Moment hierarchy for the spin-1/2 XYZ model on a bond-depleted triangular lattice, J = (1, −1, 1, 0.8), η = 0.8, Δ = 0.2

Spins 1/2 with Pauli matrices X, Y, Z sit on an infinite triangular lattice with 2/9 of its bonds removed. Its 2D cell has six sites (A1 to A4, B1, B2), and B2(1,0) is B2 shifted by (1,0) cells. Each cell's 14 bonds form four symmetry classes:
class 1, J₁ = 1: A1–B2(1,0), A2–B2, A3–B1, A4–B1(−1,−1) (making three-site paths)
class 2, J₂ = −1: A1–A3, A1–A3(1,0), A2–A4, A2–A4(1,0) (making chains)
class 3, J₃ = 1: A1–A2, A3–A4(0,1) (making dimers)
class 4, J₄ = 0.8: A1–B1, A2–B1(0,−1), A3–B2, A4–B2 (making three-site paths)
H = Σ J (XᵢXⱼ + η YᵢYⱼ + Δ ZᵢZⱼ) counts each bond once, with η = 0.8 and Δ = 0.2. Bound the ground-state energy per site, e.

Bounds and proved ranges are rounded outwards (lower ends down, upper ends up). Gaps and percentages come from the printed numbers.

Let x₁, x₂, x₃, x₄ be the means of ⟨XX⟩ over each class, y₁, y₂, y₃, y₄ those of ⟨YY⟩ over each class and z₁, z₂, z₃, z₄ those of ⟨ZZ⟩ over each class. Then e = (2/3)x₁ − (2/3)x₂ + (1/3)x₃ + (8/15)x₄ + (8/15)y₁ − (8/15)y₂ + (4/15)y₃ + (32/75)y₄ + (2/15)z₁ − (2/15)z₂ + (1/15)z₃ + (8/75)z₄. One bond splits into blocks with ZZ = −1 and 1, with levels −2, 1.6, 0, 0.4 in classes 1 and 3; −1.6, 2, −0.4, 0 in class 2; −1.6, 1.28, 0, 0.32 in class 4. Term by term, e ≥ −2 − (4/3) × 1.6 > −4.1334.

Any state bounds e from above. These repeat a unit along the given cell vectors, perhaps with commuting or disjoint gates on top, so that interval arithmetic can evaluate them on the infinite lattice.
optimized unit | repeated by | e ≤
six unentangled spins | (1,0) (0,1) | −1.5333
six spins with 14 commuting gates exp(−iθSᶻSᶻ), one a bond, in local axes | (1,0) (0,1) | −1.7065
one 14-site and one 10-site cluster | (3,−1) (1,1) | −1.6629
one 12-site cluster joined by three 4-site gates | (2,0) (0,1) | −1.7129

The matrix ⟨P†Q⟩ over any list of operators is positive semidefinite in every state. A ground state averaged over symmetries keeps its energy, so entries can be equated under translations and 4 point operations, and many vanish or coincide by spin symmetries and time reversal. Optimizing over the remaining entries, or moments, is a semidefinite program, whose dual certificate is verified in interval arithmetic. Lists are centred on A1 and B1, with 1 included, and reach is the sum of an operator's sites' distances from the centre, in bonds. For example, with A1, B2(1,0), A3, A2 as sites 0 to 3, the matrix's real part includes
P \ Q | X₀ | X₁ | X₂ | iZ₀Y₂ | iZ₀Y₃
X₀ | 1 | x₁ | x₂ | y₂ | y₃
X₁ | x₁ | 1 | ⟨X₁X₂⟩ | 0 | 0
X₂ | x₂ | ⟨X₁X₂⟩ | 1 | −z₂ | 0
iZ₀Y₂ | y₂ | 0 | −z₂ | 1 | ⟨Y₂Y₃⟩
iZ₀Y₃ | y₃ | 0 | 0 | ⟨Y₂Y₃⟩ | 1

rung | operators added (how many at each centre) | moments | e ≥ | relative gap to −1.7129 | seconds
1 | X, Y, Z to reach 1 (18+15); H's own bond strings to reach 1 (15+12) | 39 | −2.0698 | 21% | <0.1
2 | X, Y, Z to reach 3 (102+93); H's own bond strings to reach 3 (63+54) | 1161 | −2.0566 | 20% | 0.6
3 | other Pauli strings on bonds to reach 2 (42+36) | 1278 | −1.8934 | 11% | 0.7
4 | X, Y, Z to reach 7 (468+453); other Pauli strings on bonds to reach 4 (174+144) | 4101 | −1.8669 | 9.0% | 22

Starting from rung 3's −1.8934, each group of operators is either dropped or extended by one shell, and the extensions' gains were used to choose rung 4:
operators | e ≥ if dropped | next reach (how many) | moments | e ≥ if extended
X, Y, Z | −2.0566 | 4 (168+159) | 1497 | −1.8825
H's own bond strings | −1.8955 | 4 (87+72) | 1698 | −1.8934
other Pauli strings on bonds | −2.0566 | 3 (126+108) | 2307 | −1.8771
Of the extensions that were run, that of other Pauli strings on bonds gains most, 0.0163 or 9.0% of that rung's gap.

Rung 4 raises the −4.1334 found by hand to −1.8669, with a separate certificate that isn't printed. So −1.8669 ≤ e ≤ −1.7129, which is 0.1796 to 0.3336 below the unentangled state's −1.5333. Diagonalizing 12 sites with periods (2,0) (0,1) gives an uncertified −1.7311. Minimizing and maximizing a mean under rung 3 and e ≤ −1.7129 bounds it too.
symmetry-averaged mean | rung 4, uncertified | best trial state | proved range
x₁ | −0.673 | −0.878 | −0.971 to −0.156
x₂ | 0.617 | 0.864 | 0.068 to 0.963
x₃ | −0.104 | 0.834 | not run
x₄ | −0.534 | −0.854 | not run
y₁ | −0.442 | −0.262 | not run
y₂ | 0.372 | 0.197 | not run
y₃ | −0.223 | −0.066 | not run
y₄ | −0.341 | −0.208 | not run
z₁ | −0.304 | −0.218 | not run
z₂ | −0.171 | −0.141 | not run
z₃ | −0.137 | 0.065 | not run
z₄ | −0.200 | −0.160 | −0.550 to 0.200
XX on A1–B2 (2 steps) | −0.215 | not run | −0.938 to 0.581
XX on A1–A4 (2 steps) | −0.162 | not run | −0.814 to 0.941
XX on A1–A2(−1,0) (3 steps) | −0.323 | not run | −0.889 to 0.952
XX on A1–B1(−1,0) (3 steps) | −0.051 | not run | not run
XX on A1–B2(−1,0) (4 steps) | 0.137 | not run | not run

At other values of Δ, rung 3 and a state with commuting gates, its repeating unit and angles chosen afresh for each row, give these bounds, beside some of the rung's uncertified means:
Δ | e ≥ | e ≤ | relative gap | z₁ | z₂ | z₃ | z₄ | XX on A1–B2
−0.4 | −1.8351 | −1.7153 | 7.0% | −0.15 | −0.31 | 0.04 | −0.11 | −0.33
−0.2 | −1.8335 | −1.6983 | 8.0% | −0.21 | −0.26 | −0.01 | −0.14 | −0.28
0 | −1.8533 | −1.6947 | 9.4% | −0.27 | −0.22 | −0.09 | −0.17 | −0.21
0.4 | −1.9554 | −1.7353 | 13% | −0.34 | −0.10 | −0.26 | −0.24 | −0.08
0.6 | −2.0452 | −1.7823 | 15% | −0.38 | 0.01 | −0.36 | −0.28 | −0.02
1 | −2.3339 | −1.9082 | 22% | −0.50 | 0.30 | −0.48 | −0.39 | 0.03